Ground-state bootstrap of coupled anharmonic modes

On the whole of ℝ⁴, with ħ = 1, H = 0.5p_x² + 0.5p_y² + 0.25p_z² + 0.5p_w² + V and
  V = −0.5(x² + y² + z² + w²) + 0.25(x⁴ + y⁴ + z⁴ + w⁴) + [(x − y)⁴ + (x − z)⁴ + (y − z)⁴ + (z − w)⁴] + 0.5x².
Bound the ground energy E₀ on both sides.

Bounds, including derived ones, are rounded outwards (lower ones down, upper ones up). Widths and growth factors come from the printed numbers.

Expanded, V = 2.25x⁴ − 4x³y − 4x³z + 6x²y² + 6x²z² − 4xy³ − 4xz³ + 2.25y⁴ − 4y³z + 6y²z² − 4yz³ + 3.25z⁴ − 4z³w + 6z²w² − 4zw³ + 1.25w⁴ − 0.5y² − 0.5z² − 0.5w². The ground state is invariant under (x, y, z, w) → (−x, −y, −z, −w). The partial derivatives of V are
  V_x = 9x³ − 12x²y − 12x²z + 12xy² + 12xz² − 4y³ − 4z³
  V_y = −4x³ + 12x²y − 12xy² + 9y³ − 12y²z + 12yz² − 4z³ − y
  V_z = −4x³ + 12x²z − 12xz² − 4y³ + 12y²z − 12yz² + 13z³ − 12z²w + 12zw² − 4w³ − z
  V_w = −4z³ + 12z²w − 12zw² + 5w³ − w
Stationarity, ⟨[H, O]⟩ = 0, gives
  O = xp_x: ⟨p_x²⟩ = 9⟨x⁴⟩ − 12⟨x³y⟩ − 12⟨x³z⟩ + 12⟨x²y²⟩ + 12⟨x²z²⟩ − 4⟨xy³⟩ − 4⟨xz³⟩
  O = yp_y: ⟨p_y²⟩ = −4⟨x³y⟩ + 12⟨x²y²⟩ − 12⟨xy³⟩ + 9⟨y⁴⟩ − 12⟨y³z⟩ + 12⟨y²z²⟩ − 4⟨yz³⟩ − ⟨y²⟩
  O = zp_z: ⟨p_z²⟩ = −8⟨x³z⟩ + 24⟨x²z²⟩ − 24⟨xz³⟩ − 8⟨y³z⟩ + 24⟨y²z²⟩ − 24⟨yz³⟩ + 26⟨z⁴⟩ − 24⟨z³w⟩ + 24⟨z²w²⟩ − 8⟨zw³⟩ − 2⟨z²⟩
  O = wp_w: ⟨p_w²⟩ = −4⟨z³w⟩ + 12⟨z²w²⟩ − 12⟨zw³⟩ + 5⟨w⁴⟩ − ⟨w²⟩
  O = xp_y − yp_x: −4⟨x⁴⟩ + 3⟨x³y⟩ + 12⟨x²yz⟩ − 3⟨xy³⟩ − 12⟨xy²z⟩ − 4⟨xz³⟩ + 4⟨y⁴⟩ + 4⟨yz³⟩ − ⟨xy⟩ = 0
  O = 0.5xp_z − zp_x: −2⟨x⁴⟩ − 3⟨x³z⟩ + 12⟨x²yz⟩ + 6⟨x²z²⟩ − 2⟨xy³⟩ − 6⟨xy²z⟩ − 6⟨xyz²⟩ − 5.5⟨xz³⟩ − 6⟨xz²w⟩ + 6⟨xzw²⟩ − 2⟨xw³⟩ + 4⟨y³z⟩ + 4⟨z⁴⟩ − 0.5⟨xz⟩ = 0
So E₀ = ⟨ε⟩, with ε = 6.75x⁴ − 12x³y − 12x³z + 18x²y² + 18x²z² − 12xy³ − 12xz³ + 6.75y⁴ − 12y³z + 18y²z² − 12yz³ + 9.75z⁴ − 12z³w + 18z²w² − 12zw³ + 3.75w⁴ − y² − z² − w².

Every state has ⟨O†O⟩ ≥ 0, and the ground state also has ⟨O†[H, O]⟩ ≥ 0, as O cannot lower its energy. For O = ∂_x + W, with a polynomial W, these are ⟨P⟩ ≥ 0 and ⟨N⟩ ≥ 0, where
  P = xV_x + W² − W_x, N = ½V_xx − 2WV_x + 0.5W_x² + 0.5W_y² + 0.25W_z² + 0.5W_w², and likewise in the other variables, with their own ⟨p²⟩ from above as the first term of P.

From below:
  O = ∂_x + 2.1x − 0.7y − 0.8z − 0.1w: P₁ = 9x⁴ − 12x³y − 12x³z + 12x²y² + 12x²z² − 4xy³ − 4xz³ + 4.41x² − 2.94xy − 3.36xz − 0.42xw + 0.49y² + 1.12yz + 0.14yw + 0.64z² + 0.16zw + 0.01w² − 2.1
  O = ∂_y − 0.7x + 1.8y − 0.8z − 0.2w: P₂ = −4x³y + 12x²y² − 12xy³ + 9y⁴ − 12y³z + 12y²z² − 4yz³ + 0.49x² − 2.52xy + 1.12xz + 0.28xw + 2.24y² − 2.88yz − 0.72yw + 0.64z² + 0.32zw + 0.04w² − 1.8
  O = ∂_z − 0.8x − 0.8y + 2.9z − 0.8w: P₃ = −8x³z + 24x²z² − 24xz³ − 8y³z + 24y²z² − 24yz³ + 26z⁴ − 24z³w + 24z²w² − 8zw³ + 0.64x² + 1.28xy − 4.64xz + 1.28xw + 0.64y² − 4.64yz + 1.28yw + 6.41z² − 4.64zw + 0.64w² − 2.9
  O = ∂_w − 0.1x − 0.2y − 0.8z + 1.3w: P₄ = −4z³w + 12z²w² − 12zw³ + 5w⁴ + 0.01x² + 0.04xy + 0.16xz − 0.26xw + 0.04y² + 0.32yz − 0.52yw + 0.64z² − 2.08zw + 0.69w² − 1.3
  ε − 0.5P₁ − 0.5P₂ − 0.25P₃ − 0.5P₄ = 2.25x⁴ − 4x³y − 4x³z + 6x²y² + 6x²z² − 4xy³ − 4xz³ + 2.25y⁴ − 4y³z + 6y²z² − 4yz³ + 3.25z⁴ − 4z³w + 6z²w² − 4zw³ + 1.25w⁴ − 2.615x² + 2.39xy + 2.2xz − 0.12xw − 2.545y² + 1.88yz + 0.23yw − 3.5625z² + 1.96zw − 1.53w² + 3.325
This is 1.8 plus a sum of squares, whose exact Gram matrix has size 11.
Hence E₀ ≥ 1.8.

From above:
  O = ∂_x + 3.4x − 0.4y − 0.3z − 0.2w: N₅ = −61.2x⁴ + 88.8x³y + 87x³z + 3.6x³w − 91.2x²y² − 16.8x²yz − 4.8x²yw − 88.8x²z² − 4.8x²zw + 36.8xy³ + 7.2xy²z + 4.8xy²w + 9.6xyz² + 34.4xz³ + 4.8xz²w − 3.2y⁴ − 2.4y³z − 1.6y³w − 3.2yz³ − 2.4z⁴ − 1.6z³w + 13.5x² − 12xy − 12xz + 6y² + 6z² + 5.9025
  O = ∂_y − 0.4x + 3.3y − 0.3z − 0.2w: N₆ = −3.2x⁴ + 36x³y − 2.4x³z − 1.6x³w − 88.8x²y² + 7.2x²yz + 4.8x²yw + 86.4xy³ − 16.8xy²z − 4.8xy²w + 9.6xyz² − 3.2xz³ − 59.4y⁴ + 84.6y³z + 3.6y³w − 86.4y²z² − 4.8y²zw + 33.6yz³ + 4.8yz²w − 2.4z⁴ − 1.6z³w + 6x² − 12.8xy + 20.1y² − 12.6yz − 0.4yw + 6z² + 5.0675
  O = ∂_z − 0.3x − 0.3y + 5.8z − 0.3w: N₇ = −2.4x⁴ − 2.4x³y + 53.6x³z − 2.4x³w + 7.2x²yz − 146.4x²z² + 7.2x²zw − 2.4xy³ + 7.2xy²z − 14.4xyz² + 147xz³ − 14.4xz²w + 7.2xzw² − 2.4xw³ − 2.4y⁴ + 53.6y³z − 2.4y³w − 146.4y²z² + 7.2y²zw + 147yz³ − 14.4yz²w + 7.2yzw² − 2.4yw³ − 150.8z⁴ + 147z³w − 146.4z²w² + 53.6zw³ − 2.4w⁴ + 6x² − 12.6xz + 6y² − 12.6yz + 31.1z² − 12.6zw + 6w² + 8.045
  O = ∂_w − 0.2x − 0.2y − 0.3z + 2.8w: N₈ = −1.6xz³ + 4.8xz²w − 4.8xzw² + 2xw³ − 1.6yz³ + 4.8yz²w − 4.8yzw² + 2yw³ − 2.4z⁴ + 29.6z³w − 74.4z²w² + 70.2zw³ − 28w⁴ − 0.4xw − 0.4yw + 6z² − 12.6zw + 13.1w² + 3.4825
  −ε − 0.15N₅ − 0.16N₆ − 0.078N₇ − 0.18N₈ = 3.1292x⁴ − 6.8928x³y − 4.8468x³z − 0.0968x³w + 9.888x²y² + 0.8064x²yz − 0.048x²yw + 6.7392x²z² + 0.1584x²zw − 7.1568xy³ + 1.0464xy²z + 0.048xy²w − 1.8528xyz² − 3.826xz³ − 0.4608xz²w + 0.3024xzw² − 0.1728xw³ + 3.4212y⁴ − 5.3568y³z − 0.1488y³w + 7.2432y²z² + 0.2064y²zw − 4.074yz³ − 0.5088yz²w + 0.3024yzw² − 0.1728yw³ + 3.1884z⁴ − 4.298z³w + 6.8112z²w² − 4.8168zw³ + 1.4772w⁴ − 3.453x² + 3.848xy + 2.7828xz + 0.072xw − 3.584y² + 2.9988yz + 0.136yw − 4.3658z² + 3.2508zw − 1.826w² − 2.950535
This is −4.8 plus a sum of squares, whose exact Gram matrix has size 11.
Hence E₀ ≤ 4.8.

Give weight 1 to x, y, z and w and weight 2 to each momentum. Both conditions, for all O up to a total weight, and stationarity, for products of two such O, form a semidefinite program in the moments. Its least and greatest ⟨H⟩ bound E₀, and its duals are checked exactly. The width between the bounds is relative to the zero-point energy, E₀ − min V ≈ 3.59.

constraints | free moments | lower | upper | width | seconds
⟨V⟩ with position moments only | 45 | −0.6855 | none | — | 0.04
weight 2, without ⟨O†[H, O]⟩ ≥ 0 | 39 | 2.00 | none | — | 0.05
weight 2 (19 operators) | 39 | 2.00 | 4.04 | 0.57 | 0.08
weight 3 (55 operators) | 143 | 2.895 | 3.05 | 0.043 | 2

Trial states give E₀ ≤ 3.49 (Hartree product) and E₀ ≤ 2.908 (20 oscillator states a variable). The bootstrap's upper bound passes the first at weight 3.

With constraints left out at weight 3, each bound's distance from the opposite end of the best interval, [2.895, 2.908], grows by the factor in brackets:

restriction | lower | upper
no O above weight 2 mixes variables | 2.52 (×30) | 3.55 (×4.2)
no O above weight 2 mixes three variables | 2.894 (×1.1) | 3.05 (×1.0)
no O of weight 3 acts on z | 2.54 (×28) | 3.48 (×3.8)

The same constraints bound other means. The further columns are uncertified.

mean of | certified at weight 3 | a loose optimum at weight 2, without ⟨O†[H, O]⟩ ≥ 0 | Hartree product state
x² | [0.320, 0.408] | 0.5064 | 0.38
y² | [0.35, 0.47] | 0.62 | 0.43
z² | [0.27, 0.40] | 0.50 | 0.37
w² | [0.41, 0.55] | 0.76 | 0.51
xy | [0.183, 0.281] | 0.37 | 0.23
zw | [0.18, 0.31] | 0.42 | 0.27
yw | [0.14, 0.27] | 0.37 | 0.26
x⁴ | [0.29, 0.43] | 0.3841 | 0.34
p_x² | [1.263, 1.328] | 1.04 | 1.46

The loose optimum has ⟨x⁴⟩/⟨x²⟩² = 1.50, while the true ratio is in [1.7, 4.2]. The variance of x is at least 0.32, so the dipole sum rule makes its polarizability at least 4 × 0.32² ≥ 0.409. The harmonic approximation min V + ½Σω, with min V ≈ −0.685 and ω ≈ 1.01, 1.43, 1.47, 2.12, gives 2.33, which is provably too low.